Two electrons in an oblate quantum dot

Two electrons in a trap with frequencies 1, 1 and 1.8 have the relative Hamiltonian H = p² + ¼[x² + y² + 3.24z²] + λ/r on ℝ³, in oscillator units, with λ = 9. E₁ ≤ E₂ ≤ … are its triplet levels that are odd in z, with angular momentum 2 about that axis.

Bounds, including ρ, are rounded outwards (lower ones down, upper ones up). Gaps come from the printed numbers.

At λ = 0, the levels 1.8(i + ½) + (j + 1), with i odd and j = 2, 4, …, begin with 5.7 at (1, 2), 7.7 at (1, 4), 9.3 at (3, 2), 9.7 at (1, 6), 11.3 at (3, 4), 11.7 at (1, 8) and 12.9 at (5, 2). The tangent 9/r ≥ 13.5/3.25 − 4.5r²/3.25³ takes 0.52435 off each squared trap frequency, leaving modes 1.6479 and 0.6897. So E₁ ≥ 8.694 from 4.1538 + 1.5 × 1.6479 + 3 × 0.6897 and E₂ ≥ 10.074 from 4.1538 + 1.5 × 1.6479 + 5 × 0.6897.

Trial functions are rᵏ Y(l, m = 2) exp(−0.325r²), with θ the angle from the z axis and |l| ≤ k ≤ D. H sends rᵏ to [l(l + 1) − k(k + 1)]rᵏ⁻² + λrᵏ⁻¹ + (1.3k + 1.95)rᵏ + (−0.1725 + 0.56 cos²θ)rᵏ⁺², and between l = 3, 5 and 7, cos²θ has diagonal 1/3, 17/39, 103/221 and couplings √(4/99) and √(96/1859).

Levels rise with λ, and if Eₙ₊₁ ≥ ρ, a state with mean η < ρ and variance σ² proves Eₙ ≥ η − σ²/(ρ − η). So start from E₇ ≥ 12.9, and raise λ while the Ritz value of E₆ (D = 28) stays under that.
λ | Ritz values just below η | η − σ²/(ρ − η) | from here on
3.75 | 9.00, 10.57, 10.91, 12.46 | 12.83804 − (3.47×10⁻⁹)/(12.9 − 12.83804) | E₆ ≥ 12.838
4.75 | 7.49, 9.33, 10.90, 11.22 | 12.7533 − (6.8×10⁻¹¹)/(12.838 − 12.7533) | E₅ ≥ 12.753
9 | 8.94, 10.70, 12.23 | 12.5334 − (2.9×10⁻¹⁰)/(12.753 − 12.5334) | E₄ ≥ 12.533

At λ = 9, take ρ = 12.533. On the lowest three Ritz vectors, each negative eigenvalue μ of H − ρ against (H − ρ)² gives one of Lehmann's lower bounds ρ + 1/μ, from E₃ down. E₁'s gap is relative to its Coulomb shift 3.24.
D | functions | E₃ | E₂ | E₁ | σ² for E₁ | gap | time
6 | 6 | [10.20, 12.82] | [8.90, 11.22] | ≤ 9.019 | 0.33 | – | 8 ms
8 | 12 | [10.60, 12.33] | [10.10, 10.81] | [8.919, 8.950] | 0.060 | 0.96% | 10 ms
12 | 30 | [12.196, 12.229] | [10.6924, 10.7016] | [8.94082, 8.94099] | 0.00057 | 0.0052% | 20 ms
16 | 56 | [12.22767, 12.22789] | [10.699822, 10.699897] | [8.94093897, 8.94093959] | 2.2×10⁻⁶ | 1.9×10⁻⁵% | 40 ms
24 | 132 | [12.227876772, 12.227876777] | [10.699887559, 10.699887560] | [8.940939466, 8.940939467] | 9.6×10⁻¹² | 3.1×10⁻⁸% | 80 ms
For E₁ alone, ρ = 10.074 would have served too. E₁'s trial state has weights 0.8205, 0.1617, 0.0166, 0.0012 in l = 3, 5, 7, 9, and under 0.0001 in each other l.